Density-matrix bounds for H₂CP⁻ as the C–P bond stretches, (8e, 6o)

The model geometry is planar C2v, with these bond lengths in Å: C–P 1.68; each C–H 1.12. Angle: H1–C–H2 110°. From there C–P is set to r = 1.4, 1.68, 2, 2.4, 2.9, 3.4 and 4.2 Å, the pieces moving rigidly. At each point H is the Coulomb Hamiltonian of 8 electrons in the 6 natural orbitals of a ¹A₁ CASSCF/def2-SVP solution, with 8 inner orbitals (5 a₁, 1 b₁, 2 b₂) kept full. This finite model is defined by its integrals in double precision, and its lower bounds say nothing about the continuum.

Orbitals at 1.68 Å (C2v labels; main atomic weights):
1 (b₂): P 3p
2 (a₁): on P; P 3s 82%
3 (a₁): σ(C–P); P 3p 47%, C 2p 33%
4 (b₁): π(C–P); C 2p 57%, P 3p 42%
5 (b₁): π*(C–P); P 3p 58%, C 2p 42%
6 (a₁): σ*(C–P); P 3p 46%, C 2p 20%, C 2s 20%

E(r) is H's lowest singlet eigenvalue, in millihartree (mEh) from −379.542 hartree. The correlation energy will mean its depth below the restricted Hartree–Fock solution of H that is reached from Φ, the closed-shell determinant of these orbitals with most weight in that state. How do the lower bounds hold up along this path, and do MP2 or coupled cluster fall below them?

Energy bounds are rounded outwards (lower ones down, upper ones up), and MP2, CCSD and CCSD(T) energies towards E. The bounds' gaps, and the percentages that follow, come from the printed numbers.

⟨H⟩ is linear in the one- and two-electron density matrices (the moments), so its minimum under conditions that every state obeys is a lower bound, here certified in interval arithmetic. The minimizing moments are called the optimum. With annihilators a, occupations n = a†a and their total N, ⟨B†B⟩ ≥ 0 for any linear combination B of monomials aa (D), a†a† (Q) or a†a (G). For aaa (T1) or a†aa (T2), the three-electron terms cancel in ⟨B†B + BB†⟩ ≥ 0. The moments are spin-invariant, and obey the sum rules ⟨X(N − 8)⟩ = ⟨XS_z⟩ = 0 for X = 1 or a†a.

Full CI gives the trial state Ψ (¹A₁), which is numerically exact, so the gaps below are the lower bounds' own slack.
r | natural occupations | weight of Φ | correlation energy | E ≤
1.4 Å | 2.00 2.00 1.98 1.96 0.05 0.02 | 0.97 | 40.2 | 46.142
1.68 Å | 2.00 2.00 1.98 1.91 0.09 0.03 | 0.94 | 55.3 | −55.427
2 Å | 2.00 2.00 1.95 1.82 0.19 0.05 | 0.88 | 81.3 | −29.768
2.4 Å | 2.00 2.00 1.90 1.60 0.40 0.10 | 0.76 | 122 | 29.543
2.9 Å | 2.00 2.00 1.77 1.31 0.69 0.24 | 0.57 | 147 | 78.832
3.4 Å | 2.00 2.00 1.54 1.13 0.87 0.46 | 0.40 | 139 | 103.077
4.2 Å | 2.00 2.00 1.22 1.03 0.97 0.78 | 0.26 | 128 | 115.66

Lower bounds, with each gap as a share of the correlation energy:
r | DQ | DQG | DQG+T1 | DQG+T1+T2
1.4 Å | −26.4 (180%) | 44.348 (4.5%) | 45.280 (2.1%) | 46.120 (0.055%)
1.68 Å | −161.6 (192%) | −58.15 (4.9%) | −56.890 (2.6%) | −55.494 (0.12%)
2 Å | −201.3 (211%) | −34.49 (5.8%) | −32.40 (3.2%) | −30.040 (0.33%)
2.4 Å | −234 (216%) | 22.43 (5.8%) | 25.49 (3.3%) | 28.907 (0.52%)
2.9 Å | −290 (251%) | 70.92 (5.4%) | 74.39 (3.0%) | 77.868 (0.66%)
3.4 Å | −352 (327%) | 94.71 (6.0%) | 99.10 (2.9%) | 101.600 (1.1%)
4.2 Å | −422 (420%) | 109.41 (4.9%) | 111.40 (3.3%) | 112.37 (2.6%)
mean seconds | 0.06 | 0.1 | 0.2 | 0.6

Next is the DQG optimum, uncertified. An eigenvalue is the least value of a condition's mean square over B with coefficients of norm 1 (– if above −10⁻⁵). At 2.9 Å, 3.4 Å and 4.2 Å another singlet is so close that the optimum may resemble a mixture of states.
r | DQG gap | largest difference from Ψ's occupations | T1 eigenvalue | T2 eigenvalue | gap closed by T1
1.4 Å | 1.794 | 0.0041 | −0.0019 | −0.0032 | 52%
1.68 Å | 2.723 | 0.0085 | −0.0032 | −0.0051 | 46%
2 Å | 4.722 | 0.018 | −0.0059 | −0.011 | 44%
2.4 Å | 7.113 | 0.024 | −0.017 | −0.025 | 43%
2.9 Å | 7.912 | 0.048 | −0.024 | −0.035 | 44%
3.4 Å | 8.367 | 0.083 | −0.041 | −0.063 | 52%
4.2 Å | 6.25 | 0.089 | −0.075 | −0.13 | 32%

At 1.68 Å, Ψ has the leading weights |222200⟩ 0.942, |222020⟩ 0.036, |221111⟩ 0.012 (digits are occupations of that point's natural orbitals, in order). The DQG optimum violates T2, for example on orbitals 3 [σ(C–P)], 4 [π(C–P)], 5 [π*(C–P)] and 6 [σ*(C–P)]. Take B₁ = a†₆↓a₆↑a₅↑ and B₂ = a†₄↓a₆↑a₃↑ (braces are anticommutators).
rounded mean of | Ψ | DQG
{B₁†, B₁} = n₅↑n₆↑(1−n₆↓) + (1−n₅↑)(1−n₆↑)n₆↓ = n₆↓ + n₅↑n₆↑ − n₅↑n₆↓ − n₆↑n₆↓ | 0.0036 | 0.0028
{B₂†, B₂} = n₃↑(1−n₄↓)n₆↑ + (1−n₃↑)n₄↓(1−n₆↑) | 0.0013 | 0.0002
{B₁†, B₂} = [n₆↑ + (1−n₆↑)]a†₄↓a†₅↑a₆↓a₃↑ = a†₄↓a†₅↑a₆↓a₃↑ | −0.0018 | −0.0022
In the last column the cross term's size exceeds the Cauchy–Schwarz limit √(0.0028×0.0002) = 0.0007. For B = B₁ + B₂, ⟨B†B + BB†⟩ = 0.0028 + 0.0002 − 2×0.0022 = −0.0014, against 0.0013 in Ψ. Alone, this 2×2 block gives E ≥ −58.06, closing 3.3% of the gap.

That optimum also violates T1, for example on orbitals 2 [on P], 3 [σ(C–P)], 4 [π(C–P)], 5 [π*(C–P)] and 6 [σ*(C–P)]. Take B₁ = a₃↑a₂↓a₂↑, B₂ = a₆↑a₅↑a₄↓ and B₃ = a₆↓a₆↑a₃↑, with {B₁†, B₂} = 0.
rounded mean of | Ψ | DQG
{B₁†, B₁} = n₂↑n₂↓n₃↑ + (1−n₂↑)(1−n₂↓)(1−n₃↑) = 1 − n₂↑ − n₂↓ − n₃↑ + n₂↑n₂↓ + n₂↑n₃↑ + n₂↓n₃↑ | 0.9852 | 0.9853
{B₂†, B₂} = n₄↓n₅↑n₆↑ + (1−n₄↓)(1−n₅↑)(1−n₆↑) | 0.0036 | 0.0039
{B₃†, B₃} = n₃↑n₆↑n₆↓ + (1−n₃↑)(1−n₆↑)(1−n₆↓) | 0.0018 | 0.0008
{B₁†, B₃} = [n₃↑ + (1−n₃↑)]a†₂↑a†₂↓a₆↓a₆↑ = a†₂↑a†₂↓a₆↓a₆↑ | −0.0203 | −0.0308
{B₂†, B₃} = −[n₆↑ + (1−n₆↑)]a†₄↓a†₅↑a₆↓a₃↑ = −a†₄↓a†₅↑a₆↓a₃↑ | 0.0018 | 0.0022
For B = B₁ − 8B₂ + 19B₃, the last column gives ⟨B†B + BB†⟩ = 0.9853 + 64×0.0039 + 361×0.0008 − 38×0.0308 − 304×0.0022 = −0.3155, against 0.5468 in Ψ. Alone, this 3×3 block gives E ≥ −58.08, closing 2.6% of the gap.

At 3.4 Å, where the DQG gap is largest in mEh, Ψ has the leading weights |222200⟩ 0.404, |222020⟩ 0.290, |221111⟩ 0.151. The DQG optimum violates T1, for example on orbitals 3 [σ(C–P)], 4 [π(C–P)], 5 [π*(C–P)] and 6 [σ*(C–P)]. Take B₁ = a₆↓a₆↑a₄↑ and B₂ = a₆↑a₅↓a₃↑.
rounded mean of | Ψ | DQG
{B₁†, B₁} = n₄↑n₆↑n₆↓ + (1−n₄↑)(1−n₆↑)(1−n₆↓) = 1 − n₄↑ − n₆↑ − n₆↓ + n₄↑n₆↑ + n₄↑n₆↓ + n₆↑n₆↓ | 0.373 | 0.458
{B₂†, B₂} = n₃↑n₅↓n₆↑ + (1−n₃↑)(1−n₅↓)(1−n₆↑) | 0.100 | 0.029
{B₁†, B₂} = −[n₆↑ + (1−n₆↑)]a†₄↑a†₆↓a₅↓a₃↑ = −a†₄↑a†₆↓a₅↓a₃↑ | 0.184 | 0.152
In the last column the cross term's size exceeds the Cauchy–Schwarz limit √(0.458×0.029) = 0.115. For B = B₁ − 3B₂, ⟨B†B + BB†⟩ = 0.458 + 9×0.029 − 6×0.152 = −0.193, against 0.169 in Ψ. Alone, this 2×2 block gives E ≥ 94.81, closing 1.2% of the gap.

That optimum also violates T2, for example on orbitals 3 [σ(C–P)], 4 [π(C–P)] and 6 [σ*(C–P)]. For B = a†₄↓a₆↑a₃↑, {B†, B} = n₃↑(1−n₄↓)n₆↑ + (1−n₃↑)n₄↓(1−n₆↑) = n₄↓ − n₃↑n₄↓ + n₃↑n₆↑ − n₄↓n₆↑ has the mean 0.001 in Ψ, but −0.017 in that optimum. Alone, this inequality gives E ≥ 94.80, closing 1.1% of the gap.

At 4.2 Å, Ψ has the leading weights |222200⟩ 0.256, |222020⟩ 0.237, |221111⟩ 0.232. The DQG optimum violates T2, for example on orbitals 3 [σ(C–P)], 4 [π(C–P)], 5 [π*(C–P)] and 6 [σ*(C–P)]. Take B₁ = a†₅↓a₆↑a₄↑ and B₂ = a†₆↓a₆↑a₃↑.
rounded mean of | Ψ | DQG
{B₁†, B₁} = n₄↑(1−n₅↓)n₆↑ + (1−n₄↑)n₅↓(1−n₆↑) = n₅↓ − n₄↑n₅↓ + n₄↑n₆↑ − n₅↓n₆↑ | 0.378 | 0.486
{B₂†, B₂} = n₃↑n₆↑(1−n₆↓) + (1−n₃↑)(1−n₆↑)n₆↓ | 0.155 | 0.005
{B₁†, B₂} = −[n₆↑ + (1−n₆↑)]a†₄↑a†₆↓a₅↓a₃↑ = −a†₄↑a†₆↓a₅↓a₃↑ | −0.240 | −0.157
In the last column the cross term's size exceeds the Cauchy–Schwarz limit √(0.486×0.005) = 0.049. For B = B₁ + 3B₂, ⟨B†B + BB†⟩ = 0.486 + 9×0.005 − 6×0.157 = −0.411, against 0.333 in Ψ. Alone, this 2×2 block, the better of two tried, gives E ≥ 109.57, closing 2.6% of the gap.

MP2, CCSD (iterated from the CISD amplitudes) and CCSD(T) are floating-point values for the same H, on the restricted Hartree–Fock solution that Φ relaxes to. A value below a lower bound is marked with the first rung that shows it. A – means that the method was not run, the reference being too poor, or did not converge. Unmarked values lie above E.
r | HOMO–LUMO gap (hartree) | MP2 | CCSD | CCSD(T)
1.4 Å | 0.52 | 55.4 | 46.43 | 46.237
1.68 Å | 0.41 | −42.2 | −54.92 | −55.19
2 Å | 0.34 | −11.1 | −28.44 | −28.97
2.4 Å | 0.28 | 56.0 | 31.9 | 30.82
2.9 Å | 0.23 | 190.1 | 92.0 | 25.2 < DQG
3.4 Å | 0.20 | 230.0 | – | –
4.2 Å | 0.19 | 233.9 | – | –
CCSD(T) is below this H's exact energy at 2.9 Å, by at least 77.868 − 25.2 = 52.668 mEh (36% of the correlation energy).

One point's lower bound and another's upper bound enclose E(4.2 Å) − E(1.68 Å), which the trial energies put at 171.087.
conditions | at least | at most | width over that
DQG | 109.41 − (−55.427) = 164.837 | 115.66 − (−58.15) = 173.81 | 5.2%
DQG+T1 | 111.40 − (−55.427) = 166.827 | 115.66 − (−56.890) = 172.55 | 3.3%
DQG+T1+T2 | 112.37 − (−55.427) = 167.797 | 115.66 − (−55.494) = 171.154 | 2.0%
DQG proves that 1.68 Å is the lowest of these points in this orbital space, whereas DQ cannot rule out 2 Å, 2.4 Å, 2.9 Å, 3.4 Å or 4.2 Å.